Sharing the kinetic energy among the terms of the potential −2/√r + √r

In the continuum in three dimensions, H = −∇² + V(r) (ħ = 1, mass ½), with V(r) = −2/√r + √r. Bound the lowest level E for ℓ = 1, ℓ = 3 and ℓ = 5 by splitting H into two one-term problems. Errors, in brackets, are relative to the kinetic energy.

Bounds are rounded outwards (lower ones down, upper ones up), and the scaled levels ε are rounded down. Errors come from the printed numbers.

Give each term a share x of T = −∇². The lowest level of a sum is at least the sum of the lowest levels, which by scaling are 2^(4/3) ε/x^(1/3) for −2/√r and x^(1/5) ε for √r. Each ε is the level for coefficients of unit size. It depends on λ, where the centrifugal term is (λ² − ¼)/r². Validated node counts bound ε from below. The best shares make ⟨T⟩ equal in the pieces' own ground states. Next, λ²/r² can have its own shares y, so that a piece's kinetic part is proportional to x(−d²/dr² − 1/(4r²)) + yλ²/r², and its own λ is λ√(y/x). The best y make the pieces agree on ⟨1/r²⟩ too. Moments are uncertified, as is a piece's slack, which is its energy in the true state minus its lowest level. Errors are measured from the middle of the true level's interval.

For ℓ = 1, λ = 1.5, and the true level has 1.102300 < E < 1.102301, ⟨T⟩ ≈ 0.728 and ⟨1/r²⟩ ≈ 0.218. With ε = −0.286611 and 2.30049, equal shares give −0.90993 + 2.00269, or E ≥ 1.0927 (1.3%), and ⟨T⟩ ≈ 0.607 and 0.801. Shares 0.436 and 0.564 give −0.95244 + 2.05152, or E ≥ 1.0990 (0.45%), with ⟨T⟩ ≈ 0.728 and 0.727, and ⟨1/r²⟩ ≈ 0.229 and 0.210. With both kinds of share:
term | x | y | own λ | ε | level | ⟨1/r²⟩ | share of slack
−2/√r | 0.35 | 0.477 | 1.7511 | −0.266002 | −0.951121 | 0.218 | 64%
√r | 0.65 | 0.523 | 1.3455 | 2.23752 | 2.052814 | 0.218 | 36%
This sums to E ≥ 1.10169 (0.084%), so y removes 82% of the error. The radial function r exp(−½(r/b)²) has ⟨H⟩ ≈ 2.5/b² − 1.70461/√b + 1.20989√b. At b = 1.86 that is 0.7226 − 1.2499 + 1.6501, so E ≤ 1.123 (2.8%). The radial function r exp(−½(r/b)^1.4) has ⟨H⟩ ≈ 0.980303/b² − 1.366499/√b + 1.525251√b. At b = 1.16 that is 0.728525 − 1.268762 + 1.642746, so E ≤ 1.10251 (0.029%).

For ℓ = 3, λ = 3.5, and the true level has 2.0600204 < E < 2.0600205, ⟨T⟩ ≈ 0.782 and ⟨1/r²⟩ ≈ 0.0526. With ε = −0.184006 and 2.95445, equal shares give −0.5842 + 2.5720, or E ≥ 1.987 (9.3%), and ⟨T⟩ ≈ 0.389 and 1.03. Shares 0.296 and 0.704 give −0.69573 + 2.75417, or E ≥ 2.0584 (0.21%), with ⟨T⟩ ≈ 0.783 and 0.782, and ⟨1/r²⟩ ≈ 0.0544 and 0.0520. With both kinds of share:
term | x | y | own λ | ε | level | ⟨1/r²⟩
−2/√r | 0.21 | 0.314 | 4.2798 | −0.163909 | −0.694869 | 0.0526
√r | 0.79 | 0.686 | 3.2615 | 2.88774 | 2.754758 | 0.0527
This sums to E ≥ 2.05988 (0.018%), so y removes 91% of the error. The radial function r³ exp(−½(r/b)^1.5) has ⟨H⟩ ≈ 1.8236012/b² − 1.14422037/√b + 1.78350915√b. At b = 1.53 that is 0.7790171 − 0.9250473 + 2.2060790, so E ≤ 2.060049 (0.0037%).

For ℓ = 5, λ = 5.5, and the true level has 2.6869439 < E < 2.6869440, ⟨T⟩ ≈ 0.848 and ⟨1/r²⟩ ≈ 0.0246. With ε = −0.141309 and 3.44244, equal shares give −0.4486 + 2.9968, or E ≥ 2.548 (16%), and ⟨T⟩ ≈ 0.299 and 1.20. Shares 0.229 and 0.771 give −0.582011 + 3.267964, or E ≥ 2.68595 (0.12%), with ⟨T⟩ ≈ 0.847 and 0.848, and ⟨1/r²⟩ ≈ 0.0252 and 0.0245. With both kinds of share:
term | x | y | own λ | ε | level | ⟨1/r²⟩
−2/√r | 0.16 | 0.238 | 6.7080 | −0.125307 | −0.5816236 | 0.0247
√r | 0.84 | 0.762 | 5.2384 | 3.3845 | 3.2685142 | 0.0246
This sums to E ≥ 2.686890 (0.0064%), so y removes 95% of the error. The radial function r⁵ exp(−½(r/b)^1.5) has ⟨H⟩ ≈ 2.343299/b² − 0.9998076/√b + 2.027760265√b. At b = 1.66 that is 0.8503771 − 0.7760012 + 2.6125863, so E ≤ 2.686963 (0.0022%).